Classical Heisenberg spins on the trillium lattice, with J₁, J₂ and J₃

The infinite trillium lattice has sites (2,1,−1), (0,0,0), (−1,2,1), (1,−1,2), repeated with periods (4,0,0), (0,4,0) and (0,0,4), with metric R² = x² + y² + z². Each site has a classical unit vector S in three dimensions, and H = Σ J Sᵢ·Sⱼ, counting each pair once, with couplings labelled by symmetry class.

class | R² | example | pairs per site
1 | 6 | (2,1,−1) to (0,0,0) | 3
2 | 14 | (0,0,0) to (3,2,1) | 6
3 | 16 | (0,0,0) to (4,0,0) | 3

Bound the ground-state energy per site, E₀, for (J₁, J₂, J₃) = (3, 1, 1), (10, 2, 3), (−3, 1, 1) and (2, 2, 1).

Decimal bounds are rounded outwards (lower ones down, upper ones up). The field that saturates the spins is rounded up, and gaps come from the printed bounds.

The Luttinger–Tisza method relaxes |S| = 1 on every site to ⟨|S|²⟩ = 1 on average. The energy is then a quadratic form in Fourier modes, so E₀ ≥ min λ(k), where λ is the lowest eigenvalue of Λ = ½ Σ J e^(ik·r), summed over the separations r from one sublattice to another. Here k·r = ux + vy + wz, and the sublattices are those of (0,0,0), (1,−1,2), (2,1,−1) and (−1,2,1). The nonzero upper entries are
Λ₁₁ = Λ₂₂ = Λ₃₃ = Λ₄₄ = J₃(cos 4u + cos 4v + cos 4w)
Λ₁₂ = (1/2)J₁(e^(i(u−v+2w)) + e^(i(u−v−2w))) + (1/2)J₂(e^(i(u+3v+2w)) + e^(i(u+3v−2w)) + e^(i(−3u−v+2w)) + e^(i(−3u−v−2w)))
Λ₁₃ = (1/2)J₁(e^(i(2u+v−w)) + e^(i(−2u+v−w))) + (1/2)J₂(e^(i(2u+v+3w)) + e^(i(2u−3v−w)) + e^(i(−2u+v+3w)) + e^(i(−2u−3v−w)))
Λ₁₄ = (1/2)J₁(e^(i(−u+2v+w)) + e^(i(−u−2v+w))) + (1/2)J₂(e^(i(3u+2v+w)) + e^(i(3u−2v+w)) + e^(i(−u+2v−3w)) + e^(i(−u−2v−3w)))
Λ₂₃ = (1/2)J₁(e^(i(u+2v+w)) + e^(i(u−2v+w))) + (1/2)J₂(e^(i(u+2v−3w)) + e^(i(u−2v−3w)) + e^(i(−3u+2v+w)) + e^(i(−3u−2v+w)))
Λ₂₄ = (1/2)J₁(e^(i(2u−v−w)) + e^(i(−2u−v−w))) + (1/2)J₂(e^(i(2u+3v−w)) + e^(i(2u−v+3w)) + e^(i(−2u+3v−w)) + e^(i(−2u−v+3w)))
Λ₃₄ = (1/2)J₁(e^(i(u+v+2w)) + e^(i(u+v−2w))) + (1/2)J₂(e^(i(u−3v+2w)) + e^(i(u−3v−2w)) + e^(i(−3u+v+2w)) + e^(i(−3u+v−2w)))

Symmetric points of the zone, with some exact eigenvalues, are:
k₁ = (0°, 0°, 0°): 3J₃ − J₁ − 2J₂ (×3), 3J₁ + 6J₂ + 3J₃
k₂ = (45°, 0°, 0°)
k₃ = (45°, 45°, 0°): J₁ − 2J₂ − J₃ (×2), 2J₂ − J₁ − J₃ (×2)
k₄ = (45°, 45°, 45°): −3J₃ (×4)

For (3, 1, 1), in terms of each class's mean C = ⟨Sᵢ·Sⱼ⟩, the energy per site is E = 9C₁ + 6C₂ + 3C₃ ≥ −18. A squared sum of the spins a, b, c, … of a cluster is never negative, and averaging it over the cluster's symmetry images constrains these means. Brackets give the classes of its pairs. Elaborate squares can do better than simple ones, but are listed only where they match the best bound from λ.
On the tetrahedron a (2,1,−1), b (0,0,0), c (4,0,0), d (3,2,1) [ab, ac, ad, cd in class 1; bd in 2; bc in 3], ⟨|a + b + c + d|²⟩ = 4 + 8C₁ + 2C₂ + 2C₃, so L₁ = 2 + 4C₁ + C₂ + C₃ ≥ 0.
On the 6-site cluster a (2,1,−1), b (0,0,0), c (4,0,0), d (3,2,1), e (1,−1,2), f (2,1,3) [ab, ac, ad, be, cd, df, ef in 1; ae, bd, bf, ce, cf, de in 2; af, bc in 3], ⟨|a + b + c + d + e + f|²⟩ = 6 + 14C₁ + 12C₂ + 4C₃, so L₂ = 3 + 7C₁ + 6C₂ + 2C₃ ≥ 0.
On a (2,1,−1), b (0,0,0), c (4,0,0), d (3,2,1), e (2,1,3) [ab, ac, ad, cd, de in 1; bd, be, ce in 2; ae, bc in 3], L₃ = ⟨|a + b + c + d + e|²⟩ = 5 + 10C₁ + 6C₂ + 4C₃ ≥ 0. So E + 93/22 = (3/11)L₁ + (6/11)L₂ + (9/22)L₃ ≥ 0.
In floating point, λ = −2, −3.2426, −2, −3 at the symmetric points. The least found is −7/2, at k = (30°, 30°, 30°). A grid of N steps along each reciprocal period misses at most B(2π/N)²/8, where B sums bounds on Λ's second derivatives in those phases. With B = 93/8, the grids N = 8, 64, 8192 (refined only where needed, in interval arithmetic) have the least λ = −3.4659, −3.4995, −7/2, and so prove E₀ ≥ −4.37, −3.514, −3.5001, in 5 s. The eigenvector there would need |S|² = (0, 4/3, 4/3, 4/3) on the sublattices.
Coplanar spins at azimuth k·r + φ on the site at r (one φ for each sublattice), with k = (39.7°, 27°, 27°), φ = (0°, 81.8°, 180°, −81.8°), all at polar angle 90° (as whenever none is given), have C = (−0.25948, 0.10207, −0.51679) and E ≤ −3.2732. Noncoplanar spins, optimized in the 16-site cell with periods (4,0,4), (0,4,4), (4,4,−8) (directions not listed), have C = (−0.3415, 0.0915, −1/4) and E ≤ −3.2745. So −3.5001 ≤ E₀ ≤ −3.2745. Relative to the size of the upper bound, the gaps were 450% (bonds), 29% (squares) and 6.9% (Luttinger–Tisza). The lower bound used only ⟨|S|²⟩ = 1, so it holds for every mode. The uniform mode has eigenvalue 18, so at magnetization M, E ≥ −3.5001 + 21.5001M², and a field h ≥ 43.01, which adds −hM, saturates the spins.

For (10, 2, 3), E = 30C₁ + 12C₂ + 9C₃ ≥ −51. Better, E + 327/22 = (51/11)L₁ + (3/11)L₂ + (21/22)L₃ ≥ 0.
Here λ = −5, −11.1421, −9, −9 at the symmetric points. The least found is −12.5678, at k = (27.8°, 27.8°, 27.8°). With B = 123/4, the grids N = 8, 64, 8192 have the least λ = −12.3353, −12.5660, −12.56776, and so prove E₀ ≥ −14.8, −12.604, −12.5678, in 3 s. The eigenvector there would need |S|² = (0, 4/3, 4/3, 4/3) on the sublattices.
Coplanar spins with k = (21.3°, 21.3°, 39°), φ = (0°, 180°, −89.5°, 89.5°) have C = (−0.347306, 0.105854, −0.248730) and E ≤ −11.3875. Noncoplanar spins, optimized in the 16-site cell with periods (4,0,4), (0,4,4), (4,4,−8) (directions not listed), have C = (−0.34151, 0.09151, −1/4) and E ≤ −11.3971. So −12.5678 ≤ E₀ ≤ −11.3971. The gaps were 347% (bonds), 30% (squares) and 10% (Luttinger–Tisza).

For (−3, 1, 1), E = −9C₁ + 6C₂ + 3C₃ ≥ −18.
On the sites of L₃, ⟨|b + c + d − 2a − e|²⟩ = 8 − 12C₁ − 2C₂ + 6C₃, so L₄ = 4 − 6C₁ − C₂ + 3C₃ ≥ 0.
On the tetrahedron a (2,1,−1), b (0,0,0), c (−1,2,1), d (1,−1,2) [ab, bc, bd in 1; ac, ad, cd in 2], ⟨|a − b + c + d|²⟩ = 4 − 6C₁ + 6C₂, so L₅ = 2 − 3C₁ + 3C₂ ≥ 0.
On (0,0,0), (4,0,0), (2,1,3) [ac, bc in 2; ab in 3], L₆ = ⟨|a + b + c|²⟩ = 3 + 4C₂ + 2C₃ ≥ 0. So E + 96/13 = (9/13)L₄ + (21/13)L₅ + (6/13)L₆ ≥ 0.
Here λ = 0, −3.2426, −6, −3 at the symmetric points. The least found is −6, at k₃. With B = 93/8, the grids N = 8, 64, 8192 each have the least λ = −6, and so prove E₀ ≥ −6.90, −6.015, −6.0001, in 0.9 s.
Coplanar spins with k = (0°, 45°, 45°), φ = (0°, 0°, 0°, 90°) have C = (1/3, −1/3, −1/3) and E = −6. So −6.0001 ≤ E₀ ≤ −6. The gaps were 200% (bonds), 23% (squares) and 0.0017% (Luttinger–Tisza, all from the grid and rounding).

For (2, 2, 1), E = 6C₁ + 12C₂ + 3C₃ ≥ −21.
On a (2,1,−1), b (0,0,0), c (4,0,0), d (3,−2,1), e (1,−1,2), f (2,1,3) [ab, ac, be, cd, de, ef in 1; ad, ae, bd, bf, ce, cf, df in 2; af, bc in 3], ⟨|a + b + c + d + e + f|²⟩ = 6 + 12C₁ + 14C₂ + 4C₃, so L₇ = 3 + 6C₁ + 7C₂ + 2C₃ ≥ 0.
On (1,3,−2), (0,0,0), (3,2,1) [all pairs in class 2], ⟨|a + b + c|²⟩ = 3 + 6C₂, so L₈ = 1 + 2C₂ ≥ 0.
On the tetrahedron a (0,0,0), b (4,0,0), c (3,−2,1), d (2,1,3) [bc in 1; ac, ad, bd, cd in 2; ab in 3], ⟨|a + b + c + d|²⟩ = 4 + 2C₁ + 8C₂ + 2C₃, so L₉ = 2 + C₁ + 4C₂ + C₃ ≥ 0. So E + 45/8 = (3/4)L₇ + (3/8)L₈ + (3/2)L₉ ≥ 0.
Here λ = −3, −1.8284, −3, −3 at the symmetric points. The least found is −4.7321, at k = (22.5°, 22.5°, 22.5°). With B = 63/4, the grids N = 8, 64, 8192 each have the least λ = −4.73205, and so prove E₀ ≥ −6.0, −4.752, −4.7321, in 2 s. The eigenvector there would need |S|² = (0, 4/3, 4/3, 4/3) on the sublattices.
Coplanar spins with k = (60°, 60°, 30°), φ = (0°, 0°, −150°, 150°) have C = (1/8, −1/4, −1/2) and E = −15/4. Noncoplanar spins with k = (67.5°, 22.5°, 22.5°), φ = (0°, 30°, 0°, −30°) and polar angles (107.7°, 107.7°, 0°, 107.7°) have C = (−0.0228, −0.4157, 0.3193) and E ≤ −4.1673. Noncoplanar spins, optimized in the 16-site cell with periods (4,0,4), (0,4,4), (4,4,−8) (directions not listed), have C = (0.0915, −0.3415, −1/4) and E ≤ −4.2990. So −4.7321 ≤ E₀ ≤ −4.2990. The gaps were 388% (bonds), 31% (squares) and 10% (Luttinger–Tisza).